Ranking eight arrangements of CHeH⁷⁺ at R = 0.8 bohr

Two electrons move in the continuum around fixed charges Z = 6, 2 and 1. In atomic units Ĥ is the sum of h = −∇²/2 − ΣZ/r for each electron and the Coulomb energies among the electrons and among the centres. With R = 0.8, the shapes are:
(a) C, He and H lie on a line in that order, with spacings R and 2R (C∞v)
(b) He and H are each a distance R from C, at an angle of 90° (Cs)
(c) C and He are each a distance R from H, at an angle of 90° (Cs)
(d) C and H are each a distance R from He, at an angle of 90° (Cs)
(e) He and H are each a distance R from C, at an angle of 120° (Cs)
(f) C and He are each a distance R from H, at an angle of 120° (Cs)
(g) C and H are each a distance R from He, at an angle of 120° (Cs)
(h) C, He and H form an equilateral triangle of side R (Cs)
How are their lowest singlets and triplets ordered?

Bounds are rounded outwards (lower ones down, upper ones up). Widths come from the printed bounds.

Each shape's own Coulomb energy, and certified bounds on its lowest one-electron levels, are:

shape | centres' energy | lower bounds on the levels of h
(a) | 12/0.8 + 2/1.6 + 6/2.4 = 18.75 | 1σ −20.943, 2σ −9.184, 1π −7.003
(b) | 6/0.8 + 12/0.8 + 2/1.131 ≈ 24.268 | 1a′ −21.777, 2a′ −9.614, 3a′ −8.221
(c) | 2/0.8 + 6/0.8 + 12/1.131 ≈ 20.61 | 1a′ −21.085, 2a′ −9.237, 3a′ −7.458
(d) | 2/0.8 + 12/0.8 + 6/1.1314 ≈ 22.803 | 1a′ −21.419, 2a′ −9.871, 3a′ −7.631
(e) | 6/0.8 + 12/0.8 + 2/1.386 ≈ 23.943 | 1a′ −21.774, 2a′ −9.451, 3a′ −8.120
(f) | 2/0.8 + 6/0.8 + 12/1.386 ≈ 18.66 | 1a′ −20.770, 2a′ −8.757, 3a′ −7.045
(g) | 2/0.8 + 12/0.8 + 6/1.3856 ≈ 21.830 | 1a′ −21.251, 2a′ −9.760, 3a′ −7.372
(h) | 2/0.8 + 6/0.8 + 12/0.8 = 25 | 1a′ −21.794, 2a′ −10.023, 3a′ −8.099

The electrons' repulsion is positive, so filling those levels gives a lower bound, called bare. Bazley's bound restores part of the repulsion, by the Cauchy–Schwarz inequality 1/r₁₂ ≥ (Q r₁₂ Q)⁻¹ on a set Q of orbital pairs. Correlated Gaussians give the upper bound. If that lies below Bazley's bound ρ on the next level of the same symmetry (or a later one, if several are treated together), their residual, weighted by the inverse kinetic energy, gives a third lower bound (Temple and Lehmann). The lowest singlet has no node and so is totally symmetric, while for other spins the lower bounds are taken over every symmetry and Gaussians are tried in the likeliest. The leading configurations' weights are uncertified. Energies below include the centres' own, unrounded. Each enclosure's width is divided by the difference between the table's highest and lowest upper bounds, and braces group overlapping enclosures.

singlet | lowest found | bare | Bazley | best enclosure | width
(a) | ¹Σ⁺ (1σ)² 99% | −23.136 | −19.812 | [−19.5500936, −19.5500678] | 0.00057%
(b) | ¹A′ (1a′)² 99% | −19.287 | −15.974 | [−15.6991074, −15.6990146] | 0.0020%
(c) | ¹A′ (1a′)² 99% | −21.564 | −18.254 | [−17.8765938, −17.8765275] | 0.0015%
(d) | ¹A′ (1a′)² 99% | −20.035 | −16.720 | [−16.4464628, −16.4463968] | 0.0014%
(e) | ¹A′ (1a′)² 99% | −19.605 | −16.289 | [−16.0039711, −16.0038937] | 0.0017%
(f) | ¹A′ (1a′)² 99% | −22.880 | −19.546 | [−19.1641067, −19.1640627] | 0.00097%
(g) | ¹A′ (1a′)² 99% | −20.672 | −17.354 | [−17.0912432, −17.0911901] | 0.0012%
(h) | ¹A′ (1a′)² 99% | −18.588 | −15.348 | [−14.993121, −14.993020] | 0.0022%

So (a) < (f) < (c) < (g) < (d) < (e) < (b) < (h), with (a) the lowest of these by at least 0.3859611. Of 28 comparisons with the upper bounds, the bare bounds settle 3, Bazley's 28 and the best 28. Without the centres' energy the order is (h) < (b) < (e) < (d) < (g) < (c) < (a) < (f).

triplet | lowest found | bare | Bazley | best enclosure | width
(a) | ³Σ⁺ 1σ 2σ 99% | −11.377 | −10.081 | [−10.066529, −10.066304] | 0.0049%
(b) | ³A′ 1a′ 2a′ 99% | −7.124 | −5.793 | [−5.77635, −5.77484] | 0.033%
(c) | ³A′ 1a′ 2a′ 99% | −9.716 | −8.542 | [−8.474564, −8.473762] | 0.017%
(d) | ³A′ 1a′ 2a′ 99% | −8.487 | −7.193 | [−7.176462, −7.175748] | 0.016%
(e) | ³A′ 1a′ 2a′ 99% | −7.282 | −5.947 | [−5.92529, −5.92383] | 0.032%
(f) | ³A′ 1a′ 2a′ 98% | −10.867 | −9.748 | [−9.665108, −9.664313] | 0.017%
(g) | ³A′ 1a′ 2a′ 99% | −9.181 | −7.905 | [−7.890309, −7.889819] | 0.011%
(h) | ³A′ 1a′ 2a′ over 99% | −6.817 | −5.489 | [−5.46099, −5.45995] | 0.023%

So (a) < (f) < (c) < (g) < (d) < (e) < (b) < (h), with (a) the lowest of these by at least 0.401196. Of 28 comparisons with the upper bounds, the bare bounds settle 19, Bazley's 28 and the best 28. Without the centres' energy the order is (h) < (b) < (d) < (e) < (g) < (c) < (a) < (f).